The transverse-field Ising model on a 2×3 grid, at Γ = 0.5

With Pauli matrices on 6 sites, H = C − Γ Σ Xᵢ and C = Σ J ZᵢZⱼ over 7 bonds:
J = 1 on 1–2, 1–4, 2–3, 2–5, 3–6, 4–5, 5–6
Bound the lowest energy E₀.

Bounds are rounded outwards (lower ones down, upper ones up), and the values g(b) are rounded down before they are summed. Errors come from the printed bounds.

C is least, −7, in 2 configurations, such as {1,3,5} down. So −7 − 6×0.5 = −10 ≤ E₀ ≤ −7. Give each site half of its bonds' energy, of size at most ½Σ|J|. Xᵢ anticommutes with that, so E₀ ≥ −4×√(0.5² + 1²) − 2×√(0.5² + 1.5²) ≥ −7.635.

No off-diagonal element is positive, so E₀ ≥ min Hψ/ψ over configurations, for any ψ > 0 (Barta). Take ψ = r^(C/2) with r = 0.52. If flipping site i raises C by 2bᵢ, then Hψ/ψ = Σ g(bᵢ) with g(b) = −b/2 − 0.5×0.52ᵇ, which is at least −1.571 at b = 3, −1.136 at 2, −0.76 at 1, −0.5 at 0, −0.462 at −1, −0.85 at −2, −2.056 at −3. The worst configuration at each value of C:
C | configurations | down spins of the worst | Hψ/ψ
−7 | 2 | {1,3,5} | 2g(3) + 4g(2) ≥ −7.686
−3 | 12 | {2,4} | g(3) + 2g(2) + g(1) + g(0) + g(−2) ≥ −5.953
−1 | 18 | {1,3} | 2g(2) + g(1) + 2g(0) + g(−3) ≥ −6.088
1 | 18 | {2} | g(3) + 2g(0) + g(−1) + 2g(−2) ≥ −4.733
3 | 12 | {1} | g(2) + g(0) + g(−1) + 2g(−2) + g(−3) ≥ −5.854
7 | 2 | {} | 4g(−2) + 2g(−3) ≥ −7.512
So Barta's bound is E₀ ≥ −7.686.

The eigenvector certifies −7.33738 ≤ E₀ ≤ −7.33737. It has mean X ≈ 0.23, and weight ≈ 0.92 on the 2 minima of C. Optimized Barta and Rayleigh bounds, with sizes counted after symmetry, and errors from that upper end relative to the 0.33737 that it gains below −7:
  log ψ ∝ C (1 parameter): −7.675 (100%) and −7.240 (29%)
  a weight per bond (3 parameters): −7.616 (83%) and −7.258 (24%)
  + ZᵢZⱼ at distance 2 (5 parameters): −7.386 (14%) and −7.315 (6.6%)
  + all ZᵢZⱼ (6 parameters): −7.360 (6.7%) and −7.322 (4.6%)
  + any function of each bᵢ (7 parameters): −7.350 (3.7%) and −7.3317 (1.7%)
Minimizing ⟨H⟩ subject only to ⟨O†O⟩ ≥ 0 needs no enumeration. It gives −7.417 (24%; 20 moments) with O spanned by 1 and single Paulis, −7.417 (24%; 31 moments) with bond ZZ too and −7.3407 (0.99%; 116 moments) with all bond strings.

The two simple lower bounds at other fields, each retuned:
Γ | anticommutation ≥ | r | Barta ≥ | E₀ ≤
0.25 | −7.17 | 0.4 | −7.20 | −7.08
1 | −9.27 | 0.658 | −9.31 | −8.43
3 | −19.36 | 0.8502 | −19.37 | −18.61
10 | −60.43 | 0.9514 | −60.43 | −60.17